Diffusion coefficient of a lattice gas whose particles have two internal states

Each site of an infinite chain is empty (0) or holds one particle, in state X or Y. Strings of adjacent sites change at these rates:
X0 ⇌ 0X: 4 both ways
X ⇌ Y: 1/4 forward, 1/12 back
XX ⇌ YY: 1 forward, 1/9 back
In equilibrium the sites are independent, and 0, X, Y have probabilities 1/5, 1/5, 3/5. Particles are conserved, so there is no gap: if nothing else is conserved, hydrodynamics predicts that a wave of small wave number k relaxes at the rate Dk². Bound the Green–Kubo coefficient D.

Bounds are rounded outwards (lower ones down, upper ones up). Percentages come from the printed bounds, and the one after “at least” is rounded down.

The density is 4/5, and the particle number's variance per site is χ = 4/25. By the Varadhan–Spohn formula, Dχ is the infimum of ΣPc(d + δG)². The sum is over the forward moves, of probability P, rate c and particle displacement d, and δG is the change in any weighted count G of local patterns. G = 0 gives Dχ ≤ (1/25)(4) = 4/25, so D ≤ 1.

Upper bounds. Let N count a pattern, with * for any site. Scaling one count optimally removes b²/A, where b = ΣPc·d·δG and A = ΣPc·δG². For G = N(XY) − N(YX), the flux Pc splits by (d, δG), apart from (0, 0), as (0, −1): 9/625, (0, 1): 9/625, (1, 0): 16/625, (1, 1): 48/625, (1, 2): 36/625. The distinct gains from a pattern of up to 3 sites that contains no 0, alone or less its mirror image:
G | b | A | D ≤
N(XY) | 12/125 | 183/1250 | 0.6066
N(XXY) | 12/625 | 0.05842 | 0.9606
N(XYY) | 36/625 | 0.09406 | 0.7796
N(XY) − N(YX) | 24/125 | 42/125 | 0.3143
N(XXY) − N(YXX) | 24/625 | 399/6250 | 0.8557
N(XYY) − N(YYX) | 72/625 | 1199/6250 | 0.5677
Together, N(XY) − N(YX), N(X*Y) − N(Y*X) and N(XYY) − N(YYX) have A = [[2100,−400,1280], [−400,1220,176], [1280,176,1199]]/6250 and b = (24/125, 0, 72/625). The weights −A⁻¹b = (−0.854, −0.332, 0.360) remove b·A⁻¹b, and give D ≤ 0.2343.

Lower bounds. Take other reversible rates a, of either sign, on the same moves, such that forward minus backward rates in a window equal h(window less its last site) − h(window less its first). Then ΣPa·δG = 0 for every G, and Cauchy–Schwarz gives Dχ ≥ (ΣPad)²/Σ(Pa²/c).
With each rule padded to 2 sites (an odd extra site goes on the right), take a = 1 for X0→0X, 3 for XX→YX, 1 for XY→YY, −3 for XX→YY, and otherwise 0. Then h = [X], where brackets test a pattern. So Dχ ≥ (1/25)²/(229/100), and D ≥ 1/229.
With each rule padded to 3 sites (an odd extra site goes on the right), take a = 4 for X00→0X0, 4 for X0X→0XX, 4 for X0Y→0XY, 3 for 0XX→0YX, 3 for 0XY→0YY, −3 for XX0→XY0, −3 for YX0→YY0, and otherwise 0. Then h = 4[X*] − 3[XX] − 3[XY] + [YX] + [YY]. So Dχ ≥ (4/25)²/(308/125), and D ≥ 5/77.

Optimizing over all patterns, or all such rates, within a window:
sites | independent choices of a | D ≥ | D ≤ | seconds
2 | 1 | 0.004366 | 0.3143 | <0.01
3 | 3 | 0.06493 | 0.2285 | 0.01
4 | 10 | 0.1693 | 0.2115 | 0.08
5 | 28 | 0.1849 | 0.2085 | 0.8
6 | 87 | 0.2006 | – | 0.9

So 0.2006 ≤ D ≤ 0.2085, a width of 3.8% of the upper bound. The uncorrelated estimate G = 0 is too high by at least 379%. With the same rates at other densities (a on 5 sites, G on 4):
density | bound from G = 0 | D ≥ | D ≤
4/13 | 1.000 | 0.2901 | 0.4467
4/7 | 1.000 | 0.2123 | 0.2800
12/13 | 1.000 | 0.1757 | 0.1888
36/37 | 1.000 | 0.1725 | 0.1814